A particle in a polyomino of 16 squares with one partition

· A B C D
E F G · ·
H I J · ·
K L M · ·
N O P · ·

A to P are unit squares. A wall of zero thickness stands between M and P. Bound the lowest eigenvalue λ of the continuum −∇² in the lettered region, with ψ = 0 on its walls. Then bound the probabilities of some well-occupied squares.

Bounds, including those on probabilities, are rounded outwards (lower ones down, upper ones up). Gaps and the probabilities' ranges come from the printed bounds.

Enlarging the region lowers λ, so the enclosing 5×5 box gives λ ≥ π²(1/25 + 1/25) ≥ 0.7895. Rounding it into a disc of the same area 16 also lowers it (Faber–Krahn), so λ ≥ 2.4048²π/16 ≥ 1.135. Along a wall-to-wall chord of length ℓ, the kinetic energy is at least π²/ℓ² per unit probability. Summed over the axis-parallel chords through a point, 1/ℓ² is 1/25 + 1/16 = 41/400 in A; 1/16 + 1/16 = 1/8 in B; 1/25 + 1/9 = 34/225 in F, I, L and O; 1/16 + 1/9 = 25/144 in E, G, H, J, K, M and N; 1/16 + 1 = 17/16 in C and D; 1/9 + 1 = 10/9 in P. So λ ≥ 41π²/400 ≥ 1.011.

The inscribed 3×3 rectangle EFGHIJKLM gives λ ≤ 2π²/9 ≤ 2.194. A better trial state mixes the normalized ground states of four rectangles, each extended by zero: u₁ on EFGHIJKLM (3×3, level 2.194), u₂ on ABFGIJLM (2×4, level 3.085), u₃ on EFHIKLNO (2×4, level 3.085) and u₄ on AFILO (1×5, level 10.27). Where they overlap, (∫uᵢuⱼ, ∫∇uᵢ·∇uⱼ) is (0.722, 1.24) for u₁u₂ and u₁u₃; (0.649, 0.967) for u₁u₄; (0.240, −0.533) for u₂u₃; (0.559, 1.59) for u₂u₄ and u₃u₄. These are rounded to the safe side, and ψ = 9u₁ + 10u₂ + 10u₃ − u₄ has ∫ψ² ≥ 555.878 and ∫|∇ψ|² ≤ 1063.778, so λ ≤ 1.914.

Hersch's method gives each shared edge its own number p, and adds p∫ψ² over that edge to the energy on one side and −p∫ψ² on the other, which changes nothing in total. Each square then separates into intervals with these Robin coefficients at their ends (∞ at walls), and λ is at least the lowest square's level. The table gives each interval's two coefficients and its ground state, with rounded constants and coordinates measured within the square, and adds up the exact levels, each rounded down.

square | x ends: ground state | y ends: ground state | level ≥
A | (∞, 0.38): sin(1.78x) | (−1.45, ∞): sinh(1.22(1−y)) | 3.171 − 1.478 = 1.693
B | (−0.38, 2.86): sin(0.863(1−x) + 0.29) | (−0.66, ∞): sin(0.976(1−y)) | 0.744 + 0.953 = 1.697
C | (−2.86, 2.88): sinh(2.86(1−x) + 2.8) | (∞, ∞): sin(πy) | −8.180 + 9.869 = 1.689
D | (−2.88, ∞): sinh(2.86(1−x)) | (∞, ∞): sin(πy) | −8.187 + 9.869 = 1.682
E | (∞, −0.98): sin(0.244x) | (−0.39, ∞): sin(1.27(1−y)) | 0.059 + 1.622 = 1.681
F | (0.98, 0.45): cos(1.11x − 0.72) | (−0.33, 1.45): sin(0.680(1−y) + 0.44) | 1.230 + 0.463 = 1.693
G | (−0.45, ∞): sin(1.22(1−x)) | (−0.25, 0.66): cos(0.464y + 0.49) | 1.479 + 0.215 = 1.694
H | (∞, −0.6): sin(1.05x) | (0.22, 0.39): cos(0.758y − 0.28) | 1.108 + 0.574 = 1.682
I | (0.6, 0.59): cos(1.04x − 0.52) | (0.31, 0.33): cos(0.779y − 0.38) | 1.080 + 0.607 = 1.687
J | (−0.59, ∞): sin(1.06(1−x)) | (0.33, 0.25): cos(0.743y − 0.42) | 1.133 + 0.551 = 1.684
K | (∞, −0.52): sin(1.14x) | (0.89, −0.22): cos(0.621y − 0.96) | 1.309 + 0.385 = 1.694
L | (0.52, 1.02): cos(1.15x − 0.42) | (1.12, −0.31): sin(0.602y + 0.49) | 1.322 + 0.362 = 1.684
M | (−1.02, ∞): sinh(0.245(1−x)) | (∞, −0.33): sin(1.33y) | −0.061 + 1.761 = 1.700
N | (∞, −0.49): sin(1.18x) | (∞, −0.89): sin(0.568y) | 1.382 + 0.322 = 1.704
O | (0.49, 2.88): sin(1.44(1−x) + 0.46) | (∞, −1.12): sinh(0.607y) | 2.064 − 0.369 = 1.695
P | (−2.88, ∞): sinh(2.86(1−x)) | (∞, ∞): sin(πy) | −8.187 + 9.869 = 1.682

Hence λ ≥ 1.681, set by E. Subdividing tightens this. Each row below uses the optimal p on its grid for the lower bound, and Rayleigh–Ritz with piecewise biquadratic functions for the upper one. Graded parts grow as 1:3:5:… from both ends.

parts per side | numbers p | functions | lower | upper | gap/upper | time
1 | 21 | 43 | 1.689 | 1.788 | 5.5% | 8 ms
2 equal | 106 | 213 | 1.718 | 1.774 | 3.2% | 30 ms
4 equal | 468 | 937 | 1.739 | 1.768 | 1.6% | 50 ms
8 equal | 1960 | 3921 | 1.751 | 1.766 | 0.85% | 0.2 s
8 graded | 1960 | 3921 | 1.7569 | 1.7635 | 0.37% | 0.3 s
16 graded | 8016 | 16033 | 1.7609 | 1.7630 | 0.12% | 1.4 s

The certificate's 1.681 closes 87% of the gap between Faber–Krahn's 1.135 and the upper bound 1.7630.

Add a potential ±v where the ground state has probability P. As a trial state it gives λ(±v) ≤ λ ± vP, so with λ ≤ 1.7630, Hersch's lower bounds on λ(+v) and λ(−v) confine P.

place | v | λ(+v) ≥ | λ(−v) ≥ | proved range of P | best trial state
I | 0.5 | 1.8976 | 1.6111 | 26.9% to 30.4% | 28.7%
L | 0.5 | 1.8302 | 1.6763 | 13.4% to 17.4% | 15.3%
F | 0.5 | 1.8257 | 1.6815 | 12.5% to 16.3% | 14.4%
J | 0.5 | 1.8030 | 1.7113 | 8.0% to 10.4% | 9.2%